Staging in an intercalation compound, with V₄, V₅, V₆, V₇, V₈, W and μ

Each gallery of an infinite layered host is empty or full, n = 0 or 1, and full galleries must be at least 4 apart. The energy is the sum over i of w = V₄nᵢ₋₄nᵢ + V₅nᵢ₋₅nᵢ + V₆nᵢ₋₆nᵢ + V₇nᵢ₋₇nᵢ + V₈nᵢ₋₈nᵢ + Wnᵢ₋₈nᵢ₋₄nᵢ − μnᵢ. Bound the least energy per gallery, E₀, over all sequences, for (V₄, V₅, V₆, V₇, V₈, W, μ) = (5, 7, 2, 2, −4, −2, 1), (4, 2, −5, −5, −1, 1, 9) and (−1, 5, 1, 1, 1, 3, 15).

A sequence is a walk v → v′ on 19 states, the last eight symbols, and w(x) is the cost of appending x, with × if that is forbidden. For any function u, u(v′) − u(v) telescopes, so E₀ ≥ min [w + u(v′) − u(v)] over all steps. Any cycle's mean cost is an upper bound, and the best u reaches the minimum mean cycle.

For (5, 7, 2, 2, −4, −2, 1), no step is cheaper than appending 1 to 10000000, so E₀ ≥ −4 − 1 = −5. Let fₖ(v) = min [w + fₖ₋₁(v′)], with f₀ = 0, be the least cost of k steps from v.

v | w(0) | w(1) | f₁ | f₂ | f₃ | f₄ | f₅ | f₆ | f₇
00000000 | 0 | −1 | −1 | −1 | −1 | −1 | −1 | −1 | −1
00000001 | 0 | × | 0 | 0 | 0 | 0 | 0 | 0 | 0
00000010 | 0 | × | 0 | 0 | 0 | 0 | 0 | 0 | −5
00000100 | 0 | × | 0 | 0 | 0 | 0 | 0 | −5 | −5
00001000 | 0 | 4 | 0 | 0 | 0 | 0 | −5 | −5 | −5
00010000 | 0 | 6 | 0 | 0 | 0 | −5 | −5 | −5 | −5
00010001 | 0 | × | 0 | 0 | 0 | −2 | −2 | −2 | −2
00100000 | 0 | 1 | 0 | 0 | −5 | −5 | −5 | −5 | −5
00100001 | 0 | × | 0 | 0 | 0 | 0 | 0 | 0 | 0
00100010 | 0 | × | 0 | 0 | −2 | −2 | −2 | −2 | −5
01000000 | 0 | 1 | 0 | −5 | −5 | −5 | −5 | −5 | −5
01000001 | 0 | × | 0 | 0 | 0 | 0 | 0 | 0 | 0
01000010 | 0 | × | 0 | 0 | 0 | 0 | 0 | 0 | −5
01000100 | 0 | × | 0 | −2 | −2 | −2 | −2 | −5 | −5
10000000 | 0 | −5 | −5 | −5 | −5 | −5 | −5 | −5 | −5
10000001 | 0 | × | 0 | 0 | 0 | 0 | 0 | 0 | 0
10000010 | 0 | × | 0 | 0 | 0 | 0 | 0 | 0 | −5
10000100 | 0 | × | 0 | 0 | 0 | 0 | 0 | −5 | −5
10001000 | 0 | −2 | −2 | −2 | −2 | −2 | −5 | −5 | −5

Cutting the walk into free pieces of k steps gives E₀ ≥ min fₖ/k = −5, −5/2, −5/3, −5/4, −1, −5/6, −5/7. Karp's algorithm finds the cycle (00000001), which gives E₀ ≤ −5/8, leaving gaps of 240%, 103%, 57%, 34%, 21%, 11%, 4.9%. Gaps are relative to the full range of the energy per gallery, from the minimum to the maximum mean cycle, 73/40. Take u = min [fₖ + (5/8)k] over k = 0 to 7. Then no excess Δ = w + u(v′) − u(v) + 5/8 is negative:

v | u | Δ(0) | Δ(1)
00000000 | −3/8 | 5/8 | 0
00000001 | 0 | 0 | ×
00000010 | −5/8 | 0 | ×
00000100 | −5/4 | 0 | ×
00001000 | −15/8 | 0 | 13/2
00010000 | −5/2 | 0 | 73/8
00010001 | 0 | 0 | ×
00100000 | −25/8 | 0 | 19/4
00100001 | 0 | 0 | ×
00100010 | −5/8 | 0 | ×
01000000 | −15/4 | 0 | 43/8
01000001 | 0 | 0 | ×
01000010 | −5/8 | 0 | ×
01000100 | −5/4 | 0 | ×
10000000 | −35/8 | 37/8 | 0
10000001 | 0 | 0 | ×
10000010 | −5/8 | 0 | ×
10000100 | −5/4 | 0 | ×
10001000 | −15/8 | 0 | 1/2

Δ vanishes along 00000001 → 00000010 → 00000100 → 00001000 → 00010000 → 00100000 → 01000000 → 10000000 → 00000001, which repeats (00000001), which is stage 8, so E₀ = (V₈ − μ)/8 = −5/8. No other cycle ties. A cheapest fault, …(00000001) 000000001 (00000001)…, pays 37/8 on 10000000 → 00000000. Now vary μ alone. As E₀ is concave, certificates at the crossings and limits (not shown) prove the whole table.

a ground state | E₀ | range
(0) | 0 | μ ≤ −4
(00000001) | (−4 − μ)/8 | −4 ≤ μ ≤ 2
(0001) | (−1 − μ)/4 | μ ≥ 2

For (4, 2, −5, −5, −1, 1, 9), no step is cheaper than appending 1 to 00100000, so E₀ ≥ −5 − 9 = −14.

v | w(0) | w(1) | f₁ | f₂ | f₃ | f₄ | f₅
00000000 | 0 | −9 | −9 | −9 | −9 | −9 | −14
00000001 | 0 | × | 0 | 0 | 0 | −5 | −7
00000010 | 0 | × | 0 | 0 | −5 | −7 | −14
00000100 | 0 | × | 0 | −5 | −7 | −14 | −14
00001000 | 0 | −5 | −5 | −7 | −14 | −14 | −14
00010000 | 0 | −7 | −7 | −14 | −14 | −14 | −14
00010001 | 0 | × | 0 | 0 | 0 | −5 | −7
00100000 | 0 | −14 | −14 | −14 | −14 | −14 | −19
00100001 | 0 | × | 0 | 0 | 0 | −5 | −7
00100010 | 0 | × | 0 | 0 | −5 | −7 | −14
01000000 | 0 | −14 | −14 | −14 | −14 | −14 | −19
01000001 | 0 | × | 0 | 0 | 0 | −5 | −7
01000010 | 0 | × | 0 | 0 | −5 | −7 | −14
01000100 | 0 | × | 0 | −5 | −7 | −14 | −14
10000000 | 0 | −10 | −10 | −10 | −10 | −10 | −15
10000001 | 0 | × | 0 | 0 | 0 | −5 | −7
10000010 | 0 | × | 0 | 0 | −5 | −7 | −14
10000100 | 0 | × | 0 | −5 | −7 | −14 | −14
10001000 | 0 | −5 | −5 | −7 | −14 | −14 | −14

So E₀ ≥ min fₖ/k = −14, −7, −14/3, −7/2, −19/5. Karp's algorithm finds the cycle (000001), which gives E₀ ≤ −7/3, leaving gaps of 500%, 200%, 100%, 50%, 63%. Gaps are relative to the full range, 7/3. Take u = min [fₖ + (7/3)k] over k = 0 to 5. Then no excess Δ = w + u(v′) − u(v) + 7/3 is negative:

v | u | Δ(0) | Δ(1)
00000000 | −20/3 | 7/3 | 0
00000001 | 0 | 0 | ×
00000010 | −7/3 | 0 | ×
00000100 | −14/3 | 0 | ×
00001000 | −7 | 0 | 13/3
00010000 | −28/3 | 0 | 14/3
00010001 | 0 | 0 | ×
00100000 | −35/3 | 7/3 | 0
00100001 | 0 | 0 | ×
00100010 | −7/3 | 0 | ×
01000000 | −35/3 | 19/3 | 0
01000001 | 0 | 0 | ×
01000010 | −7/3 | 0 | ×
01000100 | −14/3 | 0 | ×
10000000 | −23/3 | 10/3 | 0
10000001 | 0 | 0 | ×
10000010 | −7/3 | 0 | ×
10000100 | −14/3 | 0 | ×
10001000 | −7 | 0 | 13/3

Δ vanishes along 01000001 → 10000010 → 00000100 → 00001000 → 00010000 → 00100000 → 01000001, which repeats (000001), which is stage 6, so E₀ = (V₆ − μ)/6 = −7/3. No other cycle ties. A cheapest fault, …(000001) 0000001000001 (000001)…, pays 7/3 on 00100000 → 01000000. Now vary μ alone.

a ground state | E₀ | range
(0) | 0 | μ ≤ −5
(000001) | (−5 − μ)/6 | −5 ≤ μ ≤ 22
(0001) | (4 − μ)/4 | μ ≥ 22

For (−1, 5, 1, 1, 1, 3, 15), no step is cheaper than appending 1 to 00001000, so E₀ ≥ −1 − 15 = −16.

v | w(0) | w(1) | f₁ | f₂ | f₃ | f₄ | f₅ | f₆
00000000 | 0 | −15 | −15 | −15 | −15 | −15 | −31 | −31
00000001 | 0 | × | 0 | 0 | 0 | −16 | −16 | −16
00000010 | 0 | × | 0 | 0 | −16 | −16 | −16 | −16
00000100 | 0 | × | 0 | −16 | −16 | −16 | −16 | −28
00001000 | 0 | −16 | −16 | −16 | −16 | −16 | −28 | −28
00010000 | 0 | −10 | −10 | −14 | −14 | −14 | −26 | −30
00010001 | 0 | × | 0 | 0 | 0 | −12 | −12 | −14
00100000 | 0 | −14 | −14 | −14 | −14 | −15 | −30 | −30
00100001 | 0 | × | 0 | 0 | 0 | −16 | −16 | −16
00100010 | 0 | × | 0 | 0 | −12 | −12 | −14 | −14
01000000 | 0 | −14 | −14 | −14 | −15 | −15 | −30 | −30
01000001 | 0 | × | 0 | 0 | 0 | −16 | −16 | −16
01000010 | 0 | × | 0 | 0 | −16 | −16 | −16 | −16
01000100 | 0 | × | 0 | −12 | −12 | −14 | −14 | −24
10000000 | 0 | −14 | −14 | −15 | −15 | −15 | −30 | −31
10000001 | 0 | × | 0 | 0 | 0 | −16 | −16 | −16
10000010 | 0 | × | 0 | 0 | −16 | −16 | −16 | −16
10000100 | 0 | × | 0 | −16 | −16 | −16 | −16 | −28
10001000 | 0 | −12 | −12 | −12 | −14 | −14 | −24 | −26

So E₀ ≥ min fₖ/k = −16, −8, −16/3, −4, −31/5, −31/6. Karp's algorithm finds the cycle (0001), which gives E₀ ≤ −3, leaving gaps of 433%, 167%, 78%, 33%, 107%, 72%. Gaps are relative to the full range, 3. Take u = min [fₖ + 3k] over k = 0 to 6. Then no excess Δ = w + u(v′) − u(v) + 3 is negative:

v | u | Δ(0) | Δ(1)
00000000 | −16 | 3 | 0
00000001 | −4 | 0 | ×
00000010 | −7 | 0 | ×
00000100 | −10 | 0 | ×
00001000 | −13 | 4 | 0
00010000 | −12 | 0 | 1
00010001 | 0 | 0 | ×
00100000 | −15 | 3 | 0
00100001 | −4 | 0 | ×
00100010 | −3 | 0 | ×
01000000 | −15 | 3 | 0
01000001 | −4 | 0 | ×
01000010 | −7 | 0 | ×
01000100 | −6 | 0 | ×
10000000 | −15 | 2 | 0
10000001 | −4 | 0 | ×
10000010 | −7 | 0 | ×
10000100 | −10 | 0 | ×
10001000 | −9 | 0 | 0

Δ vanishes along 00010001 → 00100010 → 01000100 → 10001000 → 00010001, which repeats (0001), which is stage 4, so E₀ = (V₄ + V₈ + W − μ)/4 = −3. Other cycles, such as (0000010001), have no excess either. In all, 11 steps on 10 states lie on such cycles. The largest eigenvalue of their adjacency matrix is the root 1.1120 of x¹⁰ − x⁶ − 1, whose logarithm, 0.106, is the residual entropy per gallery. Now vary μ alone.

a ground state | E₀ | range
(0) | 0 | μ ≤ −1/2
(0000000010001) | (−1 − 2μ)/13 | −1/2 ≤ μ ≤ 5/3
(0000010001) | −μ/5 | 5/3 ≤ μ ≤ 15
(0001) | (3 − μ)/4 | μ ≥ 15